Replacing the long-range repulsion in a 10-dot piece of the triangular lattice by a short-range lower bound

The dots, with one orbital each, lie on a triangular grid:

   1   2   3
 4   5   6   7   8
   9          10

The 16 nearest-neighbour bonds are 1–2–3, 4–5–6–7–8, 1–4, 1–5, 2–5, 2–6, 3–6, 3–7, 4–9, 5–9, 7–10 and 8–10. The Hamiltonian is H = −t Σ hᵢⱼ + U Σ nᵢ↑nᵢ↓ + Σ Vᵢⱼnᵢnⱼ, where hᵢⱼ = Σσ (c†ᵢσ cⱼσ + h.c.) hops along a bond. Here t = 1 and U = 12, so energies are in units of t. The last sum has each pair of dots once. At r spacings apart, Vᵢⱼ is 3/r rounded to 0.01.

E₀ is the lowest energy of this finite extended Hubbard model with four electrons. How much of the repulsion can a short-range model keep, while staying below it as an operator?

Bounds are rounded outwards (lower ones down, upper ones up), and the uniform repulsion W is rounded down. Errors come from the printed numbers.

Up to one-body terms the repulsion is ½Σᵢⱼ Vᵢⱼnᵢnⱼ, with Vᵢᵢ = U. Some of its rows are:
dot 1: 12.00, 3.00, 1.50, 3.00, 3.00, 1.73, 1.13, 0.83, 1.73, 0.87
dot 2: 3.00, 12.00, 3.00, 1.73, 3.00, 3.00, 1.73, 1.13, 1.50, 1.13
dot 3: 1.50, 3.00, 12.00, 1.13, 1.73, 3.00, 3.00, 1.73, 1.13, 1.50
dot 4: 3.00, 1.73, 1.13, 12.00, 3.00, 1.50, 1.00, 0.75, 3.00, 0.83
dot 5: 3.00, 3.00, 1.73, 3.00, 12.00, 3.00, 1.50, 1.00, 3.00, 1.13
dot 6: 1.73, 3.00, 3.00, 1.50, 3.00, 12.00, 3.00, 1.50, 1.73, 1.73
dot 7: 1.13, 1.73, 3.00, 1.00, 1.50, 3.00, 12.00, 3.00, 1.13, 3.00
dot 8: 0.83, 1.13, 1.73, 0.75, 1.00, 1.50, 3.00, 12.00, 0.83, 3.00

Put xᵢ = nᵢ − ρᵢ, with ρ = (0.41, 0.3, 0.38, 0.47, 0.38, 0.26, 0.39, 0.51, 0.44, 0.46) rounded from the density of H's numerical ground state and adjusted so that Σxᵢ = 0; all eigenvalues below are on such neutral vectors. If V − W is positive semidefinite on them, dropping ½x·(V − W)x can only lower the energy. This is Onsager's argument, and it leaves the repulsion W and a one-body potential. The simpler model's ground state, tried in the full H, also gives an upper bound. A uniform on-site W can be as large as V's least eigenvalue, 7.937, whose charge pattern is (0.37, −0.51, 0.29, −0.20, −0.13, 0.40, −0.52, 0.12, 0.08, 0.10). With W = 7.93, the dropped term's mean in H's numerical ground state is spread over V's eigenvectors as follows.

eigenvalue v | ⟨x²⟩ along it | ½(v − 7.93)⟨x²⟩
7.937 | 0.3319 | 0.001
8.067 | 0.3224 | 0.022
8.348 | 0.3776 | 0.079
8.897 | 0.3802 | 0.184
9.062 | 0.3283 | 0.186
9.486 | 0.2881 | 0.224
10.537 | 0.2405 | 0.313
12.499 | 0.1508 | 0.345
15.994 | 0.0623 | 0.251

A small semidefinite program then chooses, for each of two ranges, a W that is positive semidefinite on neutral vectors and makes that mean nearly least, and V − W ⪰ 0 is checked exactly after rounding. The table has each entry where some W isn't 0.

dot or pair | V | W on-site | W up to one bond
1 | 12.00 | 7.89 | 9.92
2 | 12.00 | 7.59 | 9.84
3 | 12.00 | 8.37 | 9.02
4 | 12.00 | 8.25 | 9.88
5 | 12.00 | 7.81 | 9.99
6 | 12.00 | 7.83 | 9.10
7 | 12.00 | 7.85 | 9.77
8 | 12.00 | 8.92 | 10.92
9 | 12.00 | 8.68 | 10.14
10 | 12.00 | 8.74 | 11.09
1–2 | 3.00 | 0 | 1.11
1–4 | 3.00 | 0 | 1.04
1–5 | 3.00 | 0 | 1.05
2–3 | 3.00 | 0 | 0.87
2–5 | 3.00 | 0 | 1.03
2–6 | 3.00 | 0 | 0.92
3–6 | 3.00 | 0 | 0.53
3–7 | 3.00 | 0 | 0.58
4–5 | 3.00 | 0 | 1.12
4–9 | 3.00 | 0 | 1.15
5–6 | 3.00 | 0 | 0.95
5–9 | 3.00 | 0 | 1.24
6–7 | 3.00 | 0 | 0.68
7–8 | 3.00 | 0 | 1.54
7–10 | 3.00 | 0 | 1.59
8–10 | 3.00 | 0 | 2.15

Each interacting model's energy is certified by Cholesky factorization in every spin sector, in about 0.4 s. The best determinant found, which breaks spin symmetry with |n↑ − n↓| up to 0.56, gives 1.328, which is 1.004 above the last row's upper bound. Errors are measured from that bound, as shares of this correlation energy.

W | largest eigenvalue of V − W | dropped term's mean in H's state | Σ⟨nᵢ↑nᵢ↓⟩ in the simpler model | E₀ ≥ | E₀ ≤ | lower bound's error
none (Hartree) | 15.99 | 11.447 | 0.41 | −12.642 | 3.567 | 1291%
uniform on-site | 8.06 | 1.605 | 0.09 | −1.406 | 0.483 | 172%
on-site | 7.69 | 1.258 | 0.08 | −1.060 | 0.482 | 138%
up to one bond | 3.06 | 0.311 | 0.07 | −0.001 | 0.339 | 32%
all of V | 0.00 | 0.000 | 0.07 | 0.323 | 0.324 | –

Cutting V off in the fluctuations x, while keeping the one-body potential, isn't safe. Taking U alone or U and the bonds' Vᵢⱼ as W leaves least eigenvalues of −4.06 and −4.33 in V − W, and gives energies of about 3.607 and 0.461, both above E₀.